Contact forces on a line: energy bounds for AAB, AAC and AABC with masses 3 : 2 : 6

Particles on a continuous line, at zero total momentum, have H = Σpᵢ²/2mᵢ − Σgᵢⱼ δ(xᵢ − xⱼ), with ħ = 1, masses m_A = 3, m_B = 2 and m_C = 6, and couplings g_AA = 2, g_AB = 3, g_AC = 2 and g_BC = 2. Like particles are bosons. Bound the bottom E of the spectrum of AAB, AAC and AABC, and test its stability.

Bounds given as decimals are rounded outwards (lower ones down, upper ones up), and decimal values of ε down. Percentages come from the printed numbers.

Pairs. If the kinetic energy is shared out as Σaᵢⱼpᵢⱼ², with pᵢⱼ conjugate to xᵢ − xⱼ, each attractive pair contributes at least −g²/4a. With μ the reduced mass, the naive a = 1/[2μ(N − 1)], for N particles, drops the pairs' overall motion, and Hall and Post's a = (mᵢ + mⱼ)/(2μΣm) does not. Their optimized version also mixes spectators' momenta into each pᵢⱼ (particles are numbered alphabetically). Percentages are gaps to the best upper bound, relative to its size.
For AAB, the attractive pairs AA and AB get a = (1/6, 5/24) and E ≥ −6 + 2 × (−54/5) = −138/5 (51%), or a = (1/4, 25/96) and E ≥ −4 + 2 × (−216/25) = −532/25 (16%). With p₁₂ = (p₁ − p₂)/2 and p₁₃ = (p₁ − p₃)/2, the shares can be a = (0.18518, 0.29629), rounded down, and E ≥ −20.59 (12%).
For AAC, the attractive pairs AA and AC get a = (1/6, 1/8) and E ≥ −6 + 2 × (−8) = −22 (50%), or a = (1/6, 3/16) and E ≥ −6 + 2 × (−16/3) = −50/3 (14%). With p₁₂ = (p₁ − p₂)/2 and p₁₃ = (p₁ − p₃)/2 − (1/8)p₂, the shares can be a = (0.1955, 0.1763), rounded down, and E ≥ −16.46 (12%).
For AABC, the attractive pairs AA, AB, AC and BC get a = (1/9, 5/36, 1/12, 1/9) and E ≥ −9 + 2 × (−81/5) + 2 × (−12) − 9 = −372/5 (80%), or a = (1/7, 25/168, 9/56, 4/21) and E ≥ −7 + 2 × (−378/25) + 2 × (−56/9) − 21/4 ≥ −54.94 (33%). With p₁₂ = (p₁ − p₂)/2, p₁₃ = (p₁ − p₃)/2 + (1/32)p₂ + (1/16)p₄, p₁₄ = (p₁ − p₄)/2 − (1/10)p₂ − (3/50)p₃ and p₃₄ = (p₃ − p₄)/2 − (7/58)(p₁ + p₂), the shares can be a = (0.14154, 0.22264, 0.13048, 0.14191), rounded down, and E ≥ −49.66 (20%).

Orderings. Cut space into the orderings of the particles, and split each contact's g into shares y and y′ for the two orderings that meet there. In one ordering, give the particles numbers u that step up by y from left to right. Completing the squares |∂ᵢΨ + 2mᵢuᵢΨ|², with Σmu shifted to 0, absorbs those shares and leaves the energy ε = −2[Σmu² − (Σmu)²/Σm], so E ≥ min ε. One choice is y = g/2. Another is Barta's, 2mᵢuᵢ = −∂ᵢ ln ψ for ψ = exp(−Σκᵢⱼ|xᵢ − xⱼ|) with κ = μg, and then ε is ψ's local energy. Mirror images are counted together.
For AAB, κ = 3 (AA) and 18/5 (AB).
ordering | ε for y = g/2 | 2mu from ψ | its ε
AAB | −15 | −33/5, −3/5, 36/5 | −507/25
ABA | −27 | −33/5, 0, 33/5 | −363/25
Halving is limited by ABA, where u = (0, 3/2, 3) and E ≥ −2[63/2 − 12²/8] = −27 (47%). Barta's choice is limited by AAB, and gives E ≥ −507/25 (11%).
For AAC, κ = 3 (AA) and 4 (AC).
ordering | ε for y = g/2 | 2mu from ψ | its ε
AAC | −33/2 | −7, −1, 8 | −41/3
ACA | −12 | −7, 0, 7 | −49/3
Halving is limited by AAC, where u = (0, 1, 2) and E ≥ −2[27 − 15²/12] = −33/2 (13%). Barta's choice is limited by ACA, and gives E ≥ −49/3 (11%).
For AABC, κ = 3 (AA), 18/5 (AB), 4 (AC) and 3 (BC).
ordering | ε for y = g/2 | 2mu from ψ | its ε
AABC | −405/7 | −53/5, −23/5, 21/5, 11 | −2756/75
AACB | −27 | −53/5, −23/5, 5, 51/5 | −3776/75
ABAC | −489/7 | −53/5, −3, 13/5, 11 | −2414/75
ABCA | −1161/28 | −53/5, −3, 3, 53/5 | −3034/75
ACAB | −234/7 | −53/5, −3, 17/5, 51/5 | −3556/75
BAAC | −297/7 | −51/5, −17/5, 13/5, 11 | −2936/75
Halving is limited by ABAC, where u = (0, 3/2, 3, 4) and E ≥ −2[255/2 − 36²/14] = −489/7 (69%). Barta's choice is limited by AACB, and gives E ≥ −3776/75 (22%).

Best shares. Maximizing min ε, with y + y′ ≥ g at each contact, is a convex problem, whose solution is rounded here. The last column compares its multipliers with the orderings' probabilities in the best one-term trial state, each rounded so that they add up to 1. For AAB:
ordering | y | ε | probability
AAB | 1, 1.763 | −18.364 | 0.686 / 0.663
ABA | 1.237, 1.237 | −18.363 | 0.314 / 0.337
So E ≥ −18.364 (0.32%, 0.06 s).
For AAC:
ordering | y | ε | probability
AAC | 1, 0.894 | −14.66 | 0.613 / 0.627
ACA | 1.106, 1.106 | −14.68 | 0.387 / 0.373
So E ≥ −14.68, and with six decimals in y, E ≥ −14.667 (0.11%, 0.01 s).
For AABC:
ordering | y | ε | probability
AABC | 1, 1.696, 0.226 | −41.53 | 0.131 / 0.142
AACB | 1, 1.116, 1.774 | −41.53 | 0.190 / 0.176
ABAC | 1.126, 1.304, 0.626 | −41.55 | 0.138 / 0.153
ABCA | 1.201, 1, 1.374 | −41.53 | 0.174 / 0.167
ACAB | 1.318, 0.884, 1.799 | −41.55 | 0.205 / 0.189
BAAC | 1.874, 1, 0.682 | −41.53 | 0.162 / 0.173
So E ≥ −41.55, and with six decimals in y, E ≥ −41.54 (0.44%, 0.03 s).

Upper bounds. The state exp(−Σ c × gap between neighbours) is continuous if each rate c depends only on the two groups that the gap separates, and an ordering then has weight Π1/c, as does its mirror image.
For AAB, ψ has c = 33/5 (A|AB) and 36/5 (B|AA), and the weighted mean of its ε gives E ≤ −1551/85. Rates (6.8, 6.9) give −18.289, and a sum of six such terms gives −18.306 (0.3 s).
For AAC, ψ has c = 7 (A|AC) and 8 (C|AA), and the weighted mean of its ε gives E ≤ −161/11. Rates (6.9, 8.2) give −14.646, and a sum of six such terms gives −14.651 (0.1 s).
For AABC, ψ has c = 53/5 (A|ABC), 51/5 (B|AAC), 11 (C|AAB), 76/5 (AA|BC) and 68/5 (AB|AC), and the weighted mean of its ε gives E ≤ −41.13. Rates (11, 9.7, 12, 15, 14) give −41.25, and a sum of six such terms gives −41.36 (3.2 s).

Result. The same method bounds the fragments, whose energies are the break-up thresholds. For AAB, −18.364 ≤ E ≤ −18.306. The thresholds obey E(AB) ≥ −27/5 and E(AA) ≥ −3, so AAB is stable by at least 12. For AAC, −14.667 ≤ E ≤ −14.651. The thresholds obey E(AC) ≥ −4 and E(AA) ≥ −3, so AAC is stable by at least 10. For AABC, −41.54 ≤ E ≤ −41.36. The thresholds obey E(AAB) ≥ −18.37, E(ABC) ≥ −16.64, E(AAC) ≥ −14.67 and E(AC) + E(AB) ≥ −9.40, and the rest are no lower than the last, so AABC is stable by at least 22.